Cluster expansion of a lattice gas on the simple cubic lattice: how to share the energy among clusters

The infinite simple cubic lattice consists of the integer points (x, y, z), with metric R² = x² + y² + z². Each site has an occupation n = 0 or 1, and H = Σ V nᵢnⱼ + Σ W nᵢnⱼnₖ + Σ Y nᵢnⱼnₖnₗ − Σ μ nᵢ, counting each pair once, with couplings labelled by symmetry class. W acts on every image of the right triangle (0,0,0), (1,0,0), (0,1,0) (12 per site). Y acts on every image of the square (0,0,0), (1,0,0), (0,1,0), (1,1,0) (3 per site).

class | R² | example | pairs per site
1 | 1 | (0,0,0) to (1,0,0) | 3
2 | 2 | (0,0,0) to (1,1,0) | 6

Bound the ground-state energy per site, E₀, for (V₁, V₂, W, Y, μ) = (6, 5, −2, −2, 13), (4, 1, 1, −1, 16) and (5, 2, 1, 1, 47).

With spatial averages θ = ⟨n⟩, P = ⟨nᵢnⱼ⟩, T = ⟨nᵢnⱼnₖ⟩ and U = ⟨nᵢnⱼnₖnₗ⟩, the energy per site is E = 3V₁P₁ + 6V₂P₂ + 12WT + 3YU − μθ. If a cluster's energy ε averages to E over its symmetry images, then E₀ ≥ min ε. Equal shares divide each coefficient by the number of such terms in the cluster. Optimized shares, from a linear program, move weight between terms that are congruent under the lattice's symmetries. Consistent marginals also allow differences of congruent products that are not in H, which average to zero too. Every bound is checked exactly on all states. The clusters need not be nested, and a site's letter also stands for its value.

sites | cluster | terms in θ, P₁, P₂, T, U | states up to symmetry
8 | a (0,0,0), b (1,0,0), c (0,1,0), d (1,1,0), e (0,0,1), f (1,0,1), g (0,1,1), k (1,1,1) | 8, 12, 12, 24, 6 | 22
10 | a (0,0,−1), b (1,0,−1), c (0,−1,0), d (1,−1,0), e (0,0,0), f (1,0,0), g (0,1,0), k (1,1,0), l (0,0,1), m (1,0,1) | 10, 13, 16, 24, 4 | 123
12 | a (0,0,0), b (1,0,0), c (2,0,0), d (0,1,0), e (1,1,0), f (2,1,0), g (0,0,1), k (1,0,1), l (2,0,1), m (0,1,1), o (1,1,1), p (2,1,1) | 12, 20, 22, 44, 11 | 378
13 | a (−1,0,−1), b (0,0,−1), c (0,1,−1), d (−1,−1,0), e (0,−1,0), f (−1,0,0), g (0,0,0), k (1,0,0), l (0,1,0), m (1,1,0), o (0,−1,1), p (0,0,1), r (1,0,1) | 13, 18, 24, 36, 6 | 828

The 8-site cluster can be checked by hand. The table below lists its states up to symmetry, with their sums of the terms in θ, P₁, P₂, T, U, and their energies.
For (6, 5, −2, −2, 13), equal shares for (θ, P₁, P₂, T, U) are (−13/8, 3/2, 5/2, −1, −1), which gives ε₁ ≥ −13/4.
For (4, 1, 1, −1, 16), equal shares are (−2, 1, 1/2, 1/2, −1/2), which gives ε₂ ≥ −5.
For (5, 2, 1, 1, 47), equal shares are (−47/8, 5/4, 1, 1/2, 1/2), which gives ε₃ ≥ −19.

abcdefgk | sums of its terms | 8ε₁ | 2ε₂ | 8ε₃
00000000 | 0, 0, 0, 0, 0 | 0 | 0 | 0
00000001 | 1, 0, 0, 0, 0 | −13 | −4 | −47
00000011 | 2, 1, 0, 0, 0 | −14 | −6 | −84
00000110 | 2, 0, 1, 0, 0 | −6 | −7 | −86
00000111 | 3, 2, 1, 1, 0 | −3 | −6 | −109
00001111 | 4, 4, 2, 4, 1 | −4 | −3 | −112
00010110 | 3, 0, 3, 0, 0 | 21 | −9 | −117
00010111 | 4, 3, 3, 3, 0 | 20 | −4 | −122
00011000 | 2, 0, 0, 0, 0 | −26 | −8 | −94
00011001 | 3, 1, 1, 0, 0 | −7 | −9 | −123
00011011 | 4, 3, 2, 2, 0 | 8 | −6 | −134
00011110 | 4, 2, 3, 1, 0 | 24 | −8 | −140
00011111 | 5, 5, 4, 6, 1 | 19 | −1 | −125
00111100 | 4, 2, 2, 0, 0 | 12 | −10 | −152
00111101 | 5, 4, 4, 3, 0 | 39 | −5 | −151
00111111 | 6, 7, 6, 10, 2 | 30 | 4 | −116
01101001 | 4, 0, 6, 0, 0 | 68 | −10 | −140
01101011 | 5, 3, 6, 3, 0 | 67 | −5 | −145
01101111 | 6, 6, 7, 8, 1 | 62 | 2 | −130
01111110 | 6, 6, 6, 6, 0 | 66 | 0 | −150
01111111 | 7, 9, 9, 15, 3 | 53 | 11 | −95
11111111 | 8, 12, 12, 24, 6 | 40 | 22 | −40

For (6, 5, −2, −2, 13), take particles only at (0,0,0), with periods (1,1,1), (1,−1,1), (−1,1,1) (4-site cell, space group Im-3m). Its moments (θ, P₁, P₂, T, U) are (1/4, 0, 0, 0, 0), so E₀ ≤ −13/4. The table gives a lowest state of each cluster under equal shares, and its lower bounds. Gaps, in brackets, are relative to the ordering energy (a uniformly random configuration’s energy minus this one’s), 17/8 + 13/4 = 43/8. Consistent marginals gain nothing over optimized shares on these clusters. An entry “same” repeats the bound to its left.

sites | lowest state | equal | optimized
8 | 00011000 | −13/4 | same
10 | 0110001001 | −26/5 (36%) | −13/4
12 | 000010101000 | −13/4 | same
13 | 0010010100100 | −4 (14%) | −13/4

So E₀ = −13/4. On 10 sites equal shares pick 0110001001, which, averaged over the cluster's symmetries, gives ⟨e⟩ = 0 but ⟨a⟩ = 1/2, although these are congruent.

For (4, 1, 1, −1, 16), take particles only where x + y + z ≡ 0 mod 2 (2-site cell, rock-salt order). Its moments are (1/2, 0, 1/2, 0, 0), so E₀ ≤ −5. Gaps, in brackets, are relative to the ordering energy, −35/16 + 5 = 45/16. Consistent marginals gain nothing over optimized shares on these clusters.

sites | lowest state | equal | optimized
8 | 00111100 | −5 | same
10 | 0110001001 | −32/5 (50%) | −5
12 | 010010101101 | −281/55 (3.9%) | −5
13 | 0111010001101 | −941/156 (37%) | −5

So E₀ = −5.

For (5, 2, 1, 1, 47), take particles only where y + z ≡ 0 mod 2 (2-site cell, space group P4/mmm). Its moments are (1/2, 1/6, 1/6, 0, 0), so E₀ ≤ −19. Gaps, in brackets, are relative to the ordering energy, −241/16 + 19 = 63/16. Consistent marginals gain nothing over optimized shares on these clusters.

sites | lowest state | equal | optimized
8 | 00111100 | −19 | same
10 | 1111001111 | −1754/65 (203%) | −19
12 | 010101101101 | −2719/132 (41%) | −19
13 | 0111010101110 | −881/39 (91%) | −19

So E₀ = −19. On 10 sites equal shares pick 1111001111, which gives ⟨ef⟩ = 0 but ⟨ab⟩ = 1.

The linear programs for the two largest clusters took 0.2 s on 12 sites and 0.4 s on 13 sites.